Stacking of close-packed layers, with V₂, V₃, V₅ and V₆

An infinite stack of close-packed layers has each layer in position A, B or C, unlike the one below. Let δₖ be 1 if layers i − k and i have the same position, and 0 otherwise. The energy is the sum over i of w = V₂δ₂ + V₃δ₃ + V₅δ₅ + V₆δ₆. Bound the least energy per layer, E₀, over all sequences, for (V₂, V₃, V₅, V₆) = (3, 3, 2, 3), (1, 5, 4, 3) and (−5, −5, −3, −2).

Call a layer h if its two neighbours have the same position, and c otherwise. Then δ₂ = 1 after h, δ₃ = 1 after cc, δ₅ = 1 after ccch, cchh, chhc, hccc or hhcc and δ₆ = 1 after ccccc, cchcc, chcch, chchh, chhhc, hcchc, hchch, hchhh, hhchc, hhhch or hhhhh. A sequence is a walk v → v′ on 16 states, the last four symbols, and w(x) is the cost of appending x. For any function u, u(v′) − u(v) telescopes, so E₀ ≥ min [w + u(v′) − u(v)] over all steps. Any cycle's mean cost is an upper bound, and the best u reaches the minimum mean cycle.

For (3, 3, 2, 3), no step is cheaper than appending c to ccch, so E₀ ≥ 0. Howard's policy iteration chooses one step p from each state, at first the cheapest. It keeps the best cycle, reroutes the states that miss it, and solves u(v) = w − (cycle mean) + u(v′) along p. The next round takes the steps of least w + u(v′). The table gives each round's p, after rerouting, and its u.

v | w(c) | w(h) | p₁ | u₁ | p₂ | u₂ | p₃ | u₃
cccc | 6 | 5 | h | 0 | h | 7/3 | h | 7/3
ccch | 0 | 5 | c | −16/7 | c | 0 | c | 0
cchc | 6 | 3 | h | 3/7 | h | 8/3 | h | 8/3
cchh | 2 | 3 | c | 19/7 | c | 5 | h | 11/3
chcc | 5 | 6 | c | 18/7 | c | 14/3 | c | 14/3
chch | 0 | 6 | c | 1/7 | c | 7/3 | c | 7/3
chhc | 5 | 3 | h | 24/7 | c | 17/3 | c | 17/3
chhh | 3 | 3 | c | 25/7 | h | 10/3 | h | 10/3
hccc | 3 | 5 | c | 2/7 | h | 7/3 | h | 7/3
hcch | 3 | 5 | c | 5/7 | c | 3 | c | 3
hchc | 3 | 6 | c | 20/7 | c | 5 | c | 5
hchh | 2 | 6 | c | 19/7 | c | 5 | c | 5
hhcc | 5 | 3 | h | 1 | h | 10/3 | h | 10/3
hhch | 3 | 3 | c | 22/7 | h | 16/3 | h | 16/3
hhhc | 5 | 6 | c | 23/7 | c | 17/3 | c | 17/3
hhhh | 0 | 6 | c | 4/7 | c | 3 | c | 3

Gaps are relative to the full range of the energy per layer, from the minimum to the maximum mean cycle, 10/3.
Round 1: repeating (hchcccc) = 7H gives E₀ ≤ 19/7. The worst step, chhh → hhhh, gives E₀ ≥ 3 + 4/7 − 25/7 = 0, a gap of 81%.
Round 2: repeating (chccch) = 18R gives E₀ ≤ 8/3. The worst step, cchh → chhh, gives E₀ ≥ 3 + 10/3 − 5 = 4/3, a gap of 40%.
Round 3: repeating (chccch) = 18R gives E₀ ≤ 8/3. Take u = u₃. Then no excess Δ = w + u(v′) − u(v) − 8/3 is negative:

v | u | Δ(c) | Δ(h)
cccc | 7/3 | 10/3 | 0
ccch | 0 | 0 | 6
cchc | 8/3 | 16/3 | 0
cchh | 11/3 | 4/3 | 0
chcc | 14/3 | 0 | 5/3
chch | 7/3 | 0 | 6
chhc | 17/3 | 0 | 0
chhh | 10/3 | 8/3 | 0
hccc | 7/3 | 1/3 | 0
hcch | 3 | 0 | 3
hchc | 5 | 0 | 2/3
hchh | 5 | 0 | 5/3
hhcc | 10/3 | 4/3 | 0
hhch | 16/3 | 0 | 0
hhhc | 17/3 | 0 | 3
hhhh | 3 | 0 | 10/3

Δ vanishes along hchh → chhc → hhch → hchh, which repeats (chh), the polytype 9R with layers ABCBCACAB, so E₀ = (2V₂ + V₅)/3 = 8/3. The only other such cycle, (ccchch) = 18R, shares no state with it, so there is no residual entropy. Now vary V₃ alone. As E₀ is concave, certificates at the crossings and limits (not shown) prove the whole table.

a ground state | E₀ | range
(c) = 3C | 3 + V₃ | V₃ ≤ −11/4
(cccchch) = 7H | (10 + 3V₃)/7 | −11/4 ≤ V₃ ≤ 5/2
(ccchch) = 18R | (5 + V₃)/3 | 5/2 ≤ V₃ ≤ 3
(chh) = 9R | 8/3 | V₃ ≥ 3

For (1, 5, 4, 3), no step is cheaper than appending c to ccch, so E₀ ≥ 0.

v | w(c) | w(h) | p₁ | u₁ | p₂ | u₂
cccc | 8 | 5 | h | 0 | h | 0
ccch | 0 | 5 | c | −3 | c | −3
cchc | 8 | 1 | h | −1 | h | −1
cchh | 4 | 1 | h | 1 | h | 1
chcc | 9 | 4 | h | 2 | h | 2
chch | 0 | 4 | c | 0 | c | 0
chhc | 9 | 1 | h | 2 | h | 2
chhh | 3 | 1 | h | 2 | h | 2
hccc | 5 | 5 | c | 3 | h | 0
hcch | 3 | 5 | c | 0 | c | 0
hchc | 5 | 4 | h | 2 | h | 2
hchh | 4 | 4 | c | 4 | c | 4
hhcc | 9 | 1 | h | −1 | h | −1
hhch | 3 | 1 | c | 3 | c | 3
hhhc | 9 | 4 | h | 5 | h | 5
hhhh | 0 | 4 | c | 3 | c | 3

Gaps are relative to the full range, 6.
Round 1: repeating (ch) = 4H gives E₀ ≤ 2. The worst step, hccc → ccch, gives E₀ ≥ 5 − 3 − 3 = −1, a gap of 50%.
Round 2: repeating (ch) = 4H gives E₀ ≤ 2. Take u = u₂. Then no excess Δ = w + u(v′) − u(v) − 2 is negative:

v | u | Δ(c) | Δ(h)
cccc | 0 | 6 | 0
ccch | −3 | 0 | 7
cchc | −1 | 9 | 0
cchh | 1 | 3 | 0
chcc | 2 | 5 | 0
chch | 0 | 0 | 6
chhc | 2 | 4 | 0
chhh | 2 | 4 | 0
hccc | 0 | 3 | 0
hcch | 0 | 0 | 4
hchc | 2 | 3 | 0
hchh | 4 | 0 | 0
hhcc | −1 | 8 | 0
hhch | 3 | 0 | 0
hhhc | 5 | 1 | 0
hhhh | 3 | 0 | 2

Δ vanishes along chch → hchc → chch, which repeats (ch), the polytype 4H with layers ABCB, so E₀ = (V₂ + V₆)/2 = 2. Other cycles, such as (chh) = 9R and (chhhh) = 15R, have no excess either. In all, 9 steps on 8 states lie on such cycles. The largest eigenvalue of their adjacency matrix is the root 1.1939 of x⁵ − x² − 1, whose logarithm, 0.177, is the residual entropy per layer. Now vary V₅ alone.

a ground state | E₀ | range
(ccchh) = 5H | (12 + 5V₅)/5 | V₅ ≤ −13/5
(chh) = 9R | (2 + V₅)/3 | −13/5 ≤ V₅ ≤ 4
(ch) = 4H | 2 | V₅ ≥ 4

For (−5, −5, −3, −2), no step is cheaper than appending h to cccc, so E₀ ≥ −5 − 3 = −8.

v | w(c) | w(h) | p₁ | u₁
cccc | −7 | −8 | h | 2
ccch | 0 | −8 | h | 3
cchc | −7 | −5 | c | 1
cchh | −3 | −5 | h | 4
chcc | −8 | −7 | c | 1
chch | 0 | −7 | h | 2
chhc | −8 | −5 | c | 0
chhh | −2 | −5 | h | 2
hccc | −5 | −8 | h | 2
hcch | −2 | −8 | h | 3
hchc | −5 | −7 | h | 2
hchh | −3 | −7 | h | 2
hhcc | −8 | −5 | c | 1
hhch | −2 | −5 | h | 4
hhhc | −8 | −7 | c | 0
hhhh | 0 | −7 | h | 0

Round 1: repeating (h) = 2H gives E₀ ≤ −7. Take u = u₁. Then no excess Δ = w + u(v′) − u(v) + 7 is negative:

v | u | Δ(c) | Δ(h)
cccc | 2 | 0 | 0
ccch | 3 | 5 | 0
cchc | 1 | 0 | 3
cchh | 4 | 0 | 0
chcc | 1 | 0 | 2
chch | 2 | 7 | 0
chhc | 0 | 0 | 6
chhh | 2 | 3 | 0
hccc | 2 | 2 | 0
hcch | 3 | 3 | 0
hchc | 2 | 1 | 0
hchh | 2 | 2 | 0
hhcc | 1 | 0 | 4
hhch | 4 | 3 | 0
hhhc | 0 | 0 | 4
hhhh | 0 | 7 | 0

Δ vanishes along cccc → cccc, which repeats (c), the polytype 3C with layers ABC, so E₀ = V₃ + V₆ = −7. The only other such cycles, (h) = 2H and (ccchh) = 5H, share no state with it or each other, so there is no residual entropy. Now vary V₃ alone.

a ground state | E₀ | range
(c) = 3C | V₃ − 2 | V₃ ≤ −5
(h) = 2H | −7 | V₃ ≥ −5